The order of the low levels of CH₃⁷⁺ (centred triangle, R = 1 bohr)

Two electrons move in the continuum around fixed nuclei: H(1), H(2) and H(3) form an equilateral triangle, at a distance R from C at its centre, where R = 1. In atomic units Ĥ = h₁ + h₂ + 1/r₁₂, with h = −∇²/2 − 6/r_C − 1/r_H(1) − 1/r_H(2) − 1/r_H(3). Energies omit the nuclear repulsion, 3·6/1 + 3·1/1.732 ≈ 19.732. The point group is D3h, with C at (0, 0, 0), H(1) at (1.00, 0, 0), H(2) at (−0.50, 0.87, 0) and H(3) at (−0.50, −0.87, 0). Levels are numbered 1¹A₁′, 2¹A₁′, … in each sector. How much of their order can be proved?

Bounds are rounded outwards (lower ones down, upper ones up). Gaps come from the printed numbers.

The states of h below −2 are counted by the eigenvalues above 1 of its Birman–Schwinger kernel. Expanding that in 2024 Sturmians, with a bound on the rest, shows that eigenvalue number 31 is at most 0.921, so there are only 30: 7×a₁′ + 6×e′ + 4×a₂″ + 3×e″ + a₂′. Gaussian orbitals |i⟩ approximate those, and 2×a₂″ + 3×a₁′ + 3×e′ + e″ more allow for correlation. Bounds on their residuals prove h ≥ Σ eᵢ|i⟩⟨i| − 2(1 − P), where P projects on all 43. These are the main ones used below, with their radius about the centre of charge, their mean inverse distance from each kind of centre (which shows where they sit) and their e:

orbital | √⟨r²⟩ | ⟨1/r_C⟩ | ⟨1/r_H(1)⟩ | e
1a₁′ | 0.289 | 6.00 | 1.00 | −21.003
1e′ | 0.853 | 1.55 | 1.06 | −7.577
2a₁′ | 0.992 | 1.62 | 1.00 | −7.341
1a₂″ | 0.834 | 1.61 | 0.87 | −7.078
2e′ | 1.3 | 0.93 | 0.92 | −4.442
3a₁′ | 1.4 | 0.89 | 0.79 | −4.103
1e″ | 1.4 | 0.84 | 0.72 | −4.000
3e′ | 1.7 | 0.86 | 0.67 | −3.824
4a₁′ | 2.0 | 0.83 | 0.59 | −3.641
2a₂″ | 1.8 | 0.83 | 0.59 | −3.636

Without repulsion a configuration has its bare energy, the sum of its e. A state with an electron outside P is only known to lie above −21.003 − 2 = −23.003, a ceiling on every bound from these orbitals. Bazley's projection restores part of the repulsion: by Cauchy–Schwarz, 1/r₁₂ is at least the operator that is (Q r₁₂ Q)⁻¹ on a set Q of configurations and 0 elsewhere, so that replacement lowers every level. Here Q holds all 1849 products, and the true Ĥ in the same space gives upper bounds (39 s). Each gap is relative to the level's distance below the one-electron ion at −21.000.

level | leading configuration (uncertified) | its bare energy | lower | upper | gap
1¹A₁′ | (1a₁′)² 99% | −21.003 − 21.003 = −42.006 | −38.724 | −38.394 | 1.9%
1³E′ | 1a₁′ 1e′ 98% | −21.003 − 7.577 = −28.580 | −27.256 | −27.233 | 0.37%
1³A₁′ | 1a₁′ 2a₁′ 99% | −21.003 − 7.341 = −28.344 | −27.197 | −27.180 | 0.28%
1¹E′ | 1a₁′ 1e′ 97% | −21.003 − 7.577 = −28.580 | −27.129 | −27.078 | 0.84%
2¹A₁′ | 1a₁′ 2a₁′ 97% | −21.003 − 7.341 = −28.344 | −27.006 | −26.920 | 1.5%
1³A₂″ | 1a₁′ 1a₂″ 98% | −21.003 − 7.078 = −28.081 | −26.721 | −26.700 | 0.37%
1¹A₂″ | 1a₁′ 1a₂″ 97% | −21.003 − 7.078 = −28.081 | −26.580 | −26.532 | 0.87%
2³E′ | 1a₁′ 2e′ 97% | −21.003 − 4.442 = −25.445 | −24.585 | −24.563 | 0.62%
2¹E′ | 1a₁′ 2e′ 96% | −21.003 − 4.442 = −25.445 | −24.574 | −24.549 | 0.70%
2³A₁′ | 1a₁′ 3a₁′ 97% | −21.003 − 4.103 = −25.106 | −24.292 | −24.271 | 0.64%
3¹A₁′ | 1a₁′ 3a₁′ 96% | −21.003 − 4.103 = −25.106 | −24.284 | −24.260 | 0.74%
1³E″ | 1a₁′ 1e″ 98% | −21.003 − 4.000 = −25.003 | −24.217 | −24.196 | 0.66%
1¹E″ | 1a₁′ 1e″ 97% | −21.003 − 4.000 = −25.003 | −24.214 | −24.193 | 0.66%
3³E′ | 1a₁′ 3e′ 95% | −21.003 − 3.824 = −24.827 | −24.084 | −24.058 | 0.85%
3¹E′ | 1a₁′ 3e′ 91% | −21.003 − 3.824 = −24.827 | −24.033 | −23.987 | 1.5%
3³A₁′ | 1a₁′ 4a₁′ 96% | −21.003 − 3.641 = −24.644 | −24.000 | −23.979 | 0.70%
4¹A₁′ | 1a₁′ 4a₁′ 92% | −21.003 − 3.641 = −24.644 | −23.939 | −23.886 | 1.8%
2³A₂″ | 1a₁′ 2a₂″ 95% | −21.003 − 3.636 = −24.639 | −23.920 | −23.904 | 0.55%
2¹A₂″ | 1a₁′ 2a₂″ 92% | −21.003 − 3.636 = −24.639 | −23.869 | −23.839 | 1.1%

The same calculation puts every other level at −23.141 or above, so exactly 6·1 + 4·2 + 5·3 + 4·6 = 53 states lie lower, counting each level's spin and spatial degeneracy. The proved order is 1¹A₁′ < 1³E′ < 1³A₁′ < 1¹E′ < 2¹A₁′ < 1³A₂″ < 1¹A₂″ < {2³E′, 2¹E′} < {2³A₁′, 3¹A₁′} < {1³E″, 1¹E″} < 3³E′ < {3¹E′, 3³A₁′} < {4¹A₁′, 2³A₂″} < 2¹A₂″, with overlapping enclosures in braces. Repulsion puts 1³A₁′ below 1¹E′, although 1a₁′ 2a₁′ starts 0.236 above 1a₁′ 1e′.

Separate Temple–Lehmann bounds with correlated Gaussians narrow 1¹A₁′ to [−38.40755018, −38.40754160], 1³E′ to [−27.236757, −27.236212] and 1³A₁′ to [−27.183516, −27.183351].

Where one configuration makes up at least half of both a triplet and a singlet of the same symmetry, the best of these enclosures test Hund's rule. The means are those of the pure configuration in each spin:

configuration | levels | ⟨r₁₂⟩ | ⟨1/r₁₂⟩ | singlet − triplet | lower level
1a₁′ 1e′ | 1³E′, 1¹E′ | 0.855, 0.806 | 1.40, 1.61 | [0.107212, 0.158757] | triplet
1a₁′ 2a₁′ | 1³A₁′, 2¹A₁′ | 0.971, 0.954 | 1.19, 1.50 | [0.177351, 0.263516] | triplet
1a₁′ 1a₂″ | 1³A₂″, 1¹A₂″ | 0.836, 0.784 | 1.44, 1.68 | [0.120, 0.189] | triplet
1a₁′ 2e′ | 2³E′, 2¹E′ | 1.29, 1.28 | 0.911, 0.936 | [−0.011, 0.036] | undecided
1a₁′ 3a₁′ | 2³A₁′, 3¹A₁′ | 1.34, 1.34 | 0.866, 0.885 | [−0.013, 0.032] | undecided
1a₁′ 1e″ | 1³E″, 1¹E″ | 1.38, 1.38 | 0.839, 0.846 | [−0.018, 0.024] | undecided
1a₁′ 3e′ | 3³E′, 3¹E′ | 1.65, 1.64 | 0.793, 0.878 | [0.025, 0.097] | triplet
1a₁′ 4a₁′ | 3³A₁′, 4¹A₁′ | 1.86, 1.85 | 0.681, 0.779 | [0.040, 0.114] | triplet
1a₁′ 2a₂″ | 2³A₂″, 2¹A₂″ | 1.72, 1.71 | 0.762, 0.845 | [0.035, 0.081] | triplet